Rydberg blockade on a 23-site patch of the kagome lattice, at detuning Δ = 1

23 atoms sit on a triangular grid of spacing 1 (dots are empty):
 .   .   1   2   .   .
   .   3   .   4   .
 5   6   7   8   9  10
  11   .  12   .  13
14  15  16  17  18  19
   .  20   .  21   .
 .   .  22  23   .   .
A radius of 1.9 blockades 66 pairs. No such pair may be doubly excited. In units of half the Rabi frequency, H = −Σ σˣᵢ − Δk on the allowed configurations, where k counts excited atoms and Δ = 1. Bound the lowest energy E₀.

Bounds, including those on Hψ/ψ, ⟨k⟩ and the cliques' levels, are rounded outwards (lower ones down, upper ones up). Widths come from the printed bounds.

Keeping the blockade only inside the cliques {1,2,4}, {3,6,7}, {5,11,14}, {8,12,17}, {9,10,13}, {15,16,20}, {18,19}, {21,22,23} enlarges the space, which can only lower the energy. Each clique is then a superatom whose drive grows as √size, with lowest level −(1 + √(1 + 4×3))/2 > −2.303 and −(1 + √(1 + 4×2))/2 = −2, so E₀ ≥ −7×2.303 − 2 = −18.121.

Off-diagonal elements are ≤ 0, so E₀ ≥ min Hψ/ψ for any ψ > 0 (Barta). The N(k) configurations with k excitations leave at most F(k) atoms free to be excited. Take ψ = 0.79ᵏ. Then Hψ/ψ (last column) is lowest for an excited set that leaves the most free:
k | N | such a set | its free atoms | F | −k/0.79 − k − 0.79F ≥
0 | 1 | {} | {1…23} | 23 | −18.17
1 | 23 | {1} | {5,6,8…23} | 18 | −16.49
2 | 187 | {1,5} | {8,9,10,12,13,15…23} | 14 | −15.6
3 | 675 | {1,6,14} | {8,9,10,13,16,17,18,19,21,22,23} | 11 | −15.49
4 | 1115 | {1,8,10,18} | {5,6,11,14,15,16,20,22,23} | 9 | −16.18
5 | 801 | {1,6,14,16,23} | {8,9,10,13,18,19} | 6 | −16.07
6 | 235 | {1,6,8,10,14,18} | {16,22,23} | 3 | −15.97
7 | 33 | {1,6,8,10,14,16,18} | {23} | 1 | −16.66
8 | 2 | {1,6,8,10,14,16,18,23} | {} | 0 | −18.13
So this ψ gives E₀ ≥ −18.17. From above, ψ = 0.75ᵏ weights the rows by N×0.5625ᵏ ≈ 1, 12.9, 59.2, 120, 112, 45.1, 7.44, 0.588, 0.0200. The unrounded weights give ⟨k⟩ ≥ 3.387, so E₀ ≤ −(1 + 2/0.75)⟨k⟩ ≤ −12.41.

Now let ψ be any function of k. Barta gives E₀ ≥ −16.03 if every ratio r(k) = ψ(k+1)/ψ(k) has F(k)r(k) ≤ 16.03 − k − k/r(k−1). Rounding each down:
  r(0) = 16.03/23 → 0.696
  r(1) = (16.03 − 1 − 1/0.696)/18 → 0.755
  r(2) = (16.03 − 2 − 2/0.755)/14 → 0.812
  r(3) = (16.03 − 3 − 3/0.812)/11 → 0.848
  r(4) = (16.03 − 4 − 4/0.848)/9 → 0.812
  r(5) = (16.03 − 5 − 5/0.812)/6 → 0.812
  r(6) = (16.03 − 6 − 6/0.812)/3 → 0.88
  r(7) = (16.03 − 7 − 7/0.88)/1 → 1.075
and finally 16.03 − 8 − 8/1.075 ≈ 0.59 ≥ 0. This is a tridiagonal eigenproblem with squared off-diagonals (k+1)F(k) = 23, 36, 42, 44, 45, 36, 21, 8. Rayleigh's upper bound replaces F(k) by its mean (k+1)N(k+1)/N(k), giving 23, 2²×187/23 ≈ 32.5, 3²×675/187 ≈ 32.5, 4²×1115/675 ≈ 26.4, 5²×801/1115 ≈ 18.0, 6²×235/801 ≈ 10.6, 7²×33/235 ≈ 6.88, 8²×2/33 ≈ 3.88.

Or each excited atom brings its own factor:
atoms | neighbours | factor | true occupation ≈
1, 2, 22, 23 | 1: {2,3,4,7} | 0.82 | 0.32
5, 10, 14, 19 | 5: {3,6,11,14} | 0.82 | 0.32
3, 4, 20, 21 | 3: {1,2,5,6,7,8} | 0.65 | 0.01
6, 9, 15, 18 | 6: {3,5,7,11,12,15} | 0.82 | 0.29
11, 13 | 11: {5,6,7,14,15,16} | 0.65 | 0.01
7, 8, 16, 17 | 7: {1,3,4,6,8,11,12,16} | 0.82 | 0.27
12 | 12: {6,7,8,9,15,16,17,18} | 0.65 | 0.01
Of the 3072 configurations, none is worse than the first of these three:
  {3,4,11,12,13,20,21} excited, none free: −7 − 7/0.65 ≥ −17.770
  {2,5,7,9,15,17,19,22} excited, none free: −8 − 8/0.82 ≥ −17.757
  none excited, all free: −16×0.82 − 7×0.65 ≥ −17.670
So E₀ ≥ −17.770, against −18.17 with one factor.

Barta's and Rayleigh's bounds, each optimized separately, with parameters counted after symmetry and widths relative to the 5.2899 that driving provably gains below −8:
  ψ(k), from the two tridiagonal eigenvalues (8 parameters): [−16.0218, −12.5436], 66%
  a factor per excited atom (7 parameters): [−17.7271, −12.7912], 93%
  × a function of k (14 parameters): [−15.7797, −12.8782], 55%
  × a factor per free atom (21 parameters, 0.2 s): [−13.9165, −13.1627], 14%
  × pair factors at distance 2 in the blockade graph (49 parameters, 1 s): [−13.5534, −13.2505], 5.7%
  eigenvector (all 3072 configurations): [−13.2900, −13.2899]

Eigenvectors also give E₀ ≥ −12.1877 at Δ = 0.75 and −14.6176 at 1.25. By concavity in Δ, the ground state's ⟨k⟩ lies between 4(13.2899 − 12.1877) = 4.4088 and 4(14.6176 − 13.2899) = 5.3108.